Cutting heptazine into fragments: lower bounds in the Hubbard model

The molecule is C₆H₃N₇, with the SMILES C1=NC2=NC=NC3=NC=NC(=N1)N23. Its 13 heavy atoms, numbered in that order, have one π orbital each, and the 15 bonds are 1–2–…–12, 1–12, 3–13, 7–13 and 11–13. The Hamiltonian is H = −t Σ hᵢⱼ + Σ εᵢnᵢ + U Σ nᵢ↑nᵢ↓, where hᵢⱼ = Σσ (c†ᵢσ cⱼσ + h.c.) hops along a bond. Here t = 1 and U = 12, so energies are in units of t. The site energy εᵢ is −0.5 on nitrogens 2, 4, 6, 8, 10 and 12, −7.5 on nitrogen 13, and 0 elsewhere.

We bound E₀, the lowest energy of this finite lattice model with 14 π electrons, using interacting pieces of at most six atoms.

Bounds are rounded outwards (lower ones down, upper ones up). Gaps and percentages come from the printed numbers.

From above, the best determinant found, which breaks spin symmetry with |n↑ − n↓| up to 0.97, gives −8.372 and a matrix-product state of bond dimension 200 gives E₀ ≤ −9.128, with a hopping energy of −6.12. For a lower bound, put xᵢ = nᵢ − 1 and qᵢ = xᵢ²/2. Since Σxᵢ = 1, the on-site terms equal 12Σqᵢ − 0.5x₂ − 0.5x₄ − 0.5x₆ − 0.5x₈ − 0.5x₁₀ − 0.5x₁₂ − 7.5x₁₃ − 4.5, and any multiple μ(Σxᵢ − 1) can be subtracted. If H is cut into pieces, E₀ is at least the sum of their lowest eigenvalues, each taken over all electron numbers N and spins S (Anderson's bound).

Start with the hexagons. Each term is shared equally among those of the three pieces that contain it. Here μ = −1.2, which leaves a constant of −5.7. Like pieces share a row.

piece | how many | N, S | energy ≥
−(h₁₂ + h₁,₁₂ + h₂₃ + h₁₁,₁₂) − 0.5(h₃,₁₃ + h₁₁,₁₃) + 12(q₁ + q₂ + q₁₂) + 6(q₃ + q₁₁) + 4q₁₃ + 1.2x₁ + 0.7(x₂ + x₁₂) + 0.6(x₃ + x₁₁) − 2.1x₁₃ | 3 | 6, 0 | −1.461

So E₀ ≥ −5.7 − 3×1.461 = −10.083.

The next table tunes the shares, then adds a free-electron piece that spans the whole graph (its minimum is −Σ|one-electron levels|), and then lets overlapping pieces trade terms Sᵢ·Sⱼ, xᵢxⱼ and longer hops that cancel in the sum. Each entry has its own tuned μ.

pieces | how many | atoms in each | equal | tuned | free piece | trades | gap/hopping energy | seconds
bonds | 15 | 2 | −14.914 | −14.364 | −14.089 | −14.089 | 81% | 0.3
stars (an atom and its neighbours) | 13 | 3–4 | −11.294 | −9.922 | −9.922 | −9.877 | 12% | 0.9
connected triples | 21 | 3 | −11.777 | −10.408 | −10.408 | −10.284 | 19% | 1.0
hexagons | 3 | 6 | −9.770 | −9.770 | −9.770 | −9.770 | 10% | 3.0
connected sets of four | 34 | 4 | −11.489 | −9.696 | −9.696 | −9.559 | 7.0% | 3.8
bonds with all their neighbours | 15 | 4–6 | −10.944 | −9.566 | −9.566 | −9.437 | 5.0% | 9.0

For the bonds with all their neighbours, the three steps remove 76%, 0% and 7% of the equal shares' gap. The connected sets of four end above the hexagons, although the latter have up to six atoms.

Here is a whole certificate on the bonds with all their neighbours, with the shares from the column “tuned” rounded. Here μ = −0.02, which leaves a constant of −4.52. Copies are images under the symmetries of H. A piece's slack is its mean in the symmetry-averaged trial state less its bound.

piece | copies | N, S | energy ≥ | slack
−0.27h₁₂ − 0.52h₂₃ − 0.24h₃₄ − 0.39h₃,₁₃ + 0.26q₁ + 6.23q₂ + 5.45q₃ + 0.62q₄ + 1.65q₁₃ + 0.09x₁ − 0.22x₂ + 0.06x₃ + 0.2x₄ − 0.91x₁₃ | 6 | 6, 0 | −0.409 | 0.042
−0.47h₁₂ − 0.26h₁,₁₂ − 0.21h₂₃ + 5.74q₁ + 4.89q₂ + 0.1q₃ + 0.21q₁₂ − 0.08x₁ − 0.38x₂ − 0.07x₃ − 0.09x₁₂ | 6 | 4, 0 | −0.246 | 0.027
−0.03(h₂₃ + h₃₄) − 0.12h₃,₁₃ − 0.05(h₇,₁₃ + h₁₁,₁₃) + 0.05(q₂ + q₄) + 0.76q₃ + 0.07(q₇ + q₁₁) + 0.7q₁₃ + 0.01(x₂ + x₄) + 0.02(x₇ + x₁₁) − (101/150)x₁₃ | 3 | 6, 0 | −0.375 | 0.011

So E₀ ≥ −4.52 − 6×0.409 − 6×0.246 − 3×0.375 = −9.575. The slacks of all copies add up to 0.447, which is this certificate's gap, and 56% of that lies in the piece on {1, 2, 3, 4, 13} and its images. The best entry in the table of all the cuts gives −9.437 ≤ E₀ ≤ −9.128.